Model of an ion on its first red and second blue sidebands with a Kerr term: which of two sectors lies lower

A doublet (σz = ±1, σ₊ = σ₋† = |↑⟩⟨↓|) couples to an untruncated oscillator a. In units of a's quantum,
H = a†a + 0.25σz + 0.02a†²a² + 0.6(aσ₊ + a†σ₋) + 0.1(a†²σ₊ + a²σ₋).
E₁ is the lowest energy among the states that H connects to |0,↓⟩ (no quanta), and E₂ the same for |0,↑⟩. Enclose E₂ − E₁.

Bounds, which may include a small safety margin, are rounded outwards (lower ones down, upper ones up), and pivots are rounded down. Gaps come from the printed numbers.

First sector. aσ₊ annihilates |0,↓⟩, and a†²σ₊ and a†σ₋ alternately generate |0,↓⟩, |2,↑⟩, |3,↓⟩, |5,↑⟩, |6,↓⟩, …. In this chain d(n) = ⟨n|H|n⟩ and β(n) = ⟨n−1|H|n⟩², counting sites from 0.
|3j,↓⟩: d(2j) = 3j − 0.25 + 0.02(3j)(3j−1) = 0.18j² + 2.94j − 0.25, β(2j) = 0.36(3j).
|3j+2,↑⟩: d(2j+1) = (3j+2) + 0.25 + 0.02(3j+2)(3j+1) = 0.18j² + 3.18j + 2.29, β(2j+1) = 0.01(3j+2)(3j+1).
Thus d = −0.25, 2.29, 2.87, 5.65, 6.35, 9.37, 10.19, 13.45, … and β = 0, 0.02, 1.08, 0.2, 2.16, 0.56, 3.24, 1.1, ….

Second sector. a²σ₋ annihilates |0,↑⟩, and a†σ₋ and a†²σ₊ alternately generate |0,↑⟩, |1,↓⟩, |3,↑⟩, |4,↓⟩, |6,↑⟩, ….
|3j,↑⟩: d(2j) = 3j + 0.25 + 0.02(3j)(3j−1) = 0.18j² + 2.94j + 0.25, β(2j) = 0.01(3j)(3j−1).
|3j+1,↓⟩: d(2j+1) = (3j+1) − 0.25 + 0.02(3j+1)(3j) = 0.18j² + 3.06j + 0.75, β(2j+1) = 0.36(3j+1).
Thus d = 0.25, 0.75, 3.37, 3.99, 6.85, 7.59, 10.69, 11.55, … and β = 0, 0.36, 0.06, 1.44, 0.3, 2.52, 0.72, 3.6, ….

In the first sector, ψ = (50, −3, 1) has Σψ² = 2510 and Σdψ² = −625 + 20.61 + 2.87 = −601.52, and the links subtract 2(150√0.02 + 3√1.08) ≥ 48.6, so ⟨H⟩ ≤ (−601.52 − 48.6)/2510 ≤ −0.259. For any weight q > 0, a link can lower the energy by at most qψ(n)² + (β/q)ψ(n−1)², by a completed square. So H ≥ diag R, with R(n) = d(n) − q(n) − β(n+1)/q(n+1) and q(0) = 0. In the second sector, q(2j) = 3j and q(2j+1) = 3j+1 give
R(2j) = 0.18j² + 2.94j + 0.25 − 3j − 0.36 = 0.18j² − 0.06j − 0.11,
R(2j+1) = 0.18j² + 3.06j + 0.75 − (3j+1) − 0.01(3j+2) = 0.18j² + 0.03j − 0.27.
Beyond site 3, R(n) ≥ R(4) = 0.49 ≥ x = −0.157, so there the pivots of H − x, eliminated inwards by p(n) = d(n) − x − β(n+1)/p(n+1), are at least q(n). From q(4) = 6, rounding down:
p(3): 4.147 − 0.3/6 → 4.097
p(2): 3.527 − 1.44/4.097 → 3.175
p(1): 0.907 − 0.06/3.175 → 0.888
p(0): 0.407 − 0.36/0.888 → 0.001
All are positive, so E₂ ≥ −0.157 > −0.259 ≥ E₁.

Conversely, for E₂, ψ = (20, −14, 1) has Σψ² = 597 and Σdψ² = 100 + 147 + 3.37 = 250.37, and the links subtract 2(280√0.36 + 14√0.06) ≥ 342.85, so ⟨H⟩ ≤ (250.37 − 342.85)/597 ≤ −0.154. For E₁, q(2j) = 3j and q(2j+1) = 3j+2 give
R(2j) = 0.18j² + 2.94j − 0.25 − 3j − 0.01(3j+1) = 0.18j² − 0.09j − 0.26,
R(2j+1) = 0.18j² + 3.18j + 2.29 − (3j+2) − 0.36 = 0.18j² + 0.18j − 0.07.
Beyond site 3, R(n) ≥ R(4) = 0.28 ≥ x = −0.261, and from q(4) = 6:
p(3): 5.911 − 2.16/6 → 5.551
p(2): 3.131 − 0.2/5.551 → 3.094
p(1): 2.551 − 1.08/3.094 → 2.201
p(0): 0.011 − 0.02/2.201 → 0.001
Hence 0.102 ≤ E₂ − E₁ ≤ −0.154 + 0.261 = 0.107.

With more digits, and the two gaps' sum relative to the splitting of about 0.103:
last site kept | E₁ | E₂ | both gaps/splitting | decided | time
1 | [−0.2592, −0.2578] | [−0.1563, −0.1499] | 0.076 | yes | 8 ms
2 | [−0.259094, −0.259074] | [−0.15590, −0.15528] | 0.0062 | yes | 7 ms
3 | [−0.2590913, −0.2590902] | [−0.1558749, −0.1558669] | 8.8e-5 | yes | 8 ms
So 0.1032153 ≤ E₂ − E₁ ≤ 0.1032244 from the last row, against 0.5 without the coupling. The last row's upper states have ⟨a†a⟩ ≈ 0.00963 and ⟨σz⟩ ≈ −0.992, against ⟨a†a⟩ ≈ 0.320 and ⟨σz⟩ ≈ 0.373 (uncertified).

With the couplings scaled by λ:
λ | E₂ − E₁
0.25 | [0.458, 0.459]
0.5 | [0.360, 0.361]
0.75 | [0.237, 0.238]
1 | [0.103, 0.104]
1.25 | [−0.0354, −0.0353]
1.5 | [−0.175, −0.174]
2 | [−0.442, −0.441]
Both levels are continuous in λ, so they cross between λ = 1 and 1.25.